Weighted clusters for the spin-1/2 Heisenberg model on a three-coordinated hexagonal net, J = (1, 1)

Spins 1/2 sit on an infinite three-coordinated hexagonal net. Its 3D cell has twelve sites (A1 to A12), and A5(1,0,1) is A5 shifted by (1,0,1) cells. Each cell's 18 bonds form two symmetry classes:
class 1, J₁ = 1: A1–A2, A3–A6, A4–A5, A7–A12, A8–A10, A9–A11 (making dimers)
class 2, J₂ = 1: A1–A5(1,0,1), A1–A6(−1,−1,−1), A2–A3, A2–A4, A3–A7, A4–A10(0,1,−1), A5–A8, A6–A12(0,−1,−1), A7–A9, A8–A11(−1,−2,−1), A9–A10(0,1,2), A11–A12(−1,0,1) (making chains)
H = Σ J Sᵢ·Sⱼ counts each bond once, with ħ = 1. Bound the ground-state energy per site, e.

Bounds are rounded outwards (lower ones down, upper ones up), and a tiny safety margin can shift even round values. Gaps and percentages come from the printed numbers.

Let c₁, c₂ be the means of ⟨S·S⟩ over each class. Then e = 0.5 c₁ + c₂. Adding angular momenta shows c₁ + 2c₂ ≥ −5/4 on a three-arm star (A1, A2, A5(1,0,1), A6(−1,−1,−1)). Multiplying by 0.5 gives e ≥ −0.6250.

Any state bounds e from above. These repeat a unit along the given cell vectors, perhaps with commuting or disjoint gates on top, so that interval arithmetic can evaluate them on the infinite lattice.
optimized unit | repeated by | e ≤
twelve unentangled spins | (1,0,0) (0,1,0) (0,0,1) | −0.375 + 10⁻⁶
twelve spins with 18 commuting gates exp(−iθSᶻSᶻ), one a bond, in local axes | (1,0,0) (0,1,0) (0,0,1) | −0.5191
one 12-site cluster | (1,0,0) (0,1,0) (0,0,1) | −0.4792
one 16-site and one 8-site cluster joined by six 4-site gates | (1,2,0) (1,0,0) (0,0,1) | −0.5310

For Anderson's cluster bound, spread one cell's total couplings, 6 for c₁ and 12 for c₂, over the matching terms in a cluster, to make an operator W. Averaged over its symmetry copies, ⟨W⟩ = 12e in the ground state, so e ≥ λ/12 for its lowest eigenvalue λ. The weights can be tuned, and other terms added with weights that cancel over equivalent places, since neither changes that average. These are six of 48 clusters tried with tuned weights, each the best trade-off of bound and simplicity in its size range, except V, picked as a weaker contrast:
I, A1 with its three neighbours: A1, A2, A5(1,0,1), A6(−1,−1,−1)
II, A1 with its three neighbours and four further sites: A1, A2, A5(1,0,1), A6(−1,−1,−1), A4(1,0,1), A3(−1,−1,−1), A8(1,0,1), A12(−1,−2,−2)
III, A1 with its three neighbours and six further sites: A1, A2, A5(1,0,1), A6(−1,−1,−1), A3, A4, A4(1,0,1), A3(−1,−1,−1), A8(1,0,1), A12(−1,−2,−2)
IV, A1 with its three neighbours and eight further sites: A1, A2, A5(1,0,1), A6(−1,−1,−1), A3, A4, A4(1,0,1), A3(−1,−1,−1), A8(1,0,1), A12(−1,−2,−2), A7, A10(0,1,−1)
V, a dodecagon: A1, A2, A3, A6, A12(0,−1,−1), A7(0,−1,−1), A9(0,−1,−1), A11(0,−1,−1), A8(1,1,0), A10(1,1,0), A4(1,0,1), A5(1,0,1)
VI, a class-1 bond with its four neighbours and eight further sites: A1, A2, A3, A4, A5(1,0,1), A6(−1,−1,−1), A5, A6, A4(1,0,1), A3(−1,−1,−1), A7, A8(1,0,1), A10(0,1,−1), A12(−1,−2,−2)

The table has certified lower bounds on e, with the number of free weights in brackets. The gap is from a row's best bound to the best trial state's energy, relative to that energy's magnitude, 0.5310.
cluster | sites | bonds by class | equal weights | tuned weights | added pair terms | added four-site terms | gap | seconds
I | 4 | 1+2 | −0.6251 | none free | none free | none free | 18% | <0.1
II | 8 | 3+4 | −0.6243 | −0.5984 (2) | −0.5921 (6) | −0.5918 (24) | 11% | 0.2
III | 10 | 3+6 | −0.6059 | −0.5810 (3) | −0.5697 (9) | −0.5692 (35) | 7.2% | 0.4
IV | 12 | 3+8 | −0.6567 | −0.5806 (4) | −0.5696 (16) | not run | 7.3% | 0.7
V | 12 | 6+6 | −0.7770 | none free | none free | none free | 46% | <0.1
VI | 14 | 5+8 | −0.6062 | −0.5774 (2) | −0.5692 (6) | not run | 7.2% | 2
On III, tuned weights close 33% of the gap from −0.6059, added pair terms 15% and added four-site terms 0.67%. The 10 sites of III beat the 12 of V by 0.2078.

Number the sites of VI from 1 to 14. Each row's terms share its weight evenly.
for | terms | equal weight | mean in a ground state of that W | tuned weight
c₁ | 1–2 | 1.2 | −0.437 | 3.4
c₁ | 3–8, 4–7, 5–9, 6–10 | 4.8 | −0.397 | 2.6
c₂ | 1–5, 1–6, 2–3, 2–4 | 6 | −0.299 | 9.4
c₂ | 3–11, 4–13, 5–12, 6–14 | 6 | −0.509 | 2.6
Equal weights let c₂ be −0.509 on 3–11 but −0.299 on the equivalent 1–5. Tuning gives these two terms the weights 0.65 and 2.4, and both means become −0.387 in a mixture of the tuned W's lowest states. For total Sᶻ = 0, 1, 2, 3, 4, W's lowest levels are −6.9285, −6.8856, −6.7880, −6.5759, −5.7282, and no other sector goes below the least of them. With these rounded weights, interval Cholesky factorization proves W ≥ −6.9285, so e ≥ −0.5774.

That optimum still tells apart operators that the lattice makes equivalent. Added terms equalize the set below, the best of up to four tried, using two of the four further free weights.
added terms | mean beforehand | weight
S·S on 1–3, 1–4, 2–5, 2–6 | 0.187 | −1.8
S·S on 1–9, 1–10, 2–7, 2–8 | 0.193 | −0.1
S·S on 7–13, 8–11, 9–12, 10–14 | 0.250 | 1.9
The four earlier weights are now 2.8, 3.2, 8.7, 3.3. With this rounding, W ≥ −6.8322, so e ≥ −0.5694, a gain of 0.008. The table's −0.5692 comes from a separate certificate, with all six free weights tuned to seven decimals.

The best lower bound is the table's entry for III with added four-site terms, whose certificate isn't printed. So −0.5692 ≤ e ≤ −0.5310, which is 0.1560 to 0.1942 below the unentangled state's −0.375. Quantum Monte Carlo on 1152 sites at temperature 1/40 gives an uncertified −0.5399 ± 0.0001, 77% of the way from the lower bound to the upper.
uncertified mean | optimum of cluster III | best trial state | difference × coefficient in e
c₁ | −0.3794 | −0.3619 | 0.0088
c₂ | −0.3794 | −0.3502 | 0.0292
The last column adds up to 0.0380, which differs from cluster III's gap of 0.0382 owing to rounding.

Retuning cluster IV, without added terms, at other values of J₂ gives these bounds, beside its uncertified means:
J₂ | e ≥ | c₁ | c₂
0.25 | −0.3838 | −0.73 | −0.08
0.5 | −0.4204 | −0.62 | −0.22
0.75 | −0.4904 | −0.48 | −0.33
1.25 | −0.6804 | −0.33 | −0.41
1.5 | −0.7857 | −0.29 | −0.43
2 | −1.0047 | −0.23 | −0.45
Used as a trial state at another J₂, the original ground state has energy e + (c₂)(J₂ − 1), which can't be below that row's bound. Since e ≤ −0.5310, J₂ = 2 gives c₂ ≥ (−1.0047 + 0.5310)/1 ≥ −0.474 and J₂ = 0.5 gives c₂ ≤ (−0.4204 + 0.5310)/(−0.5) ≤ −0.221.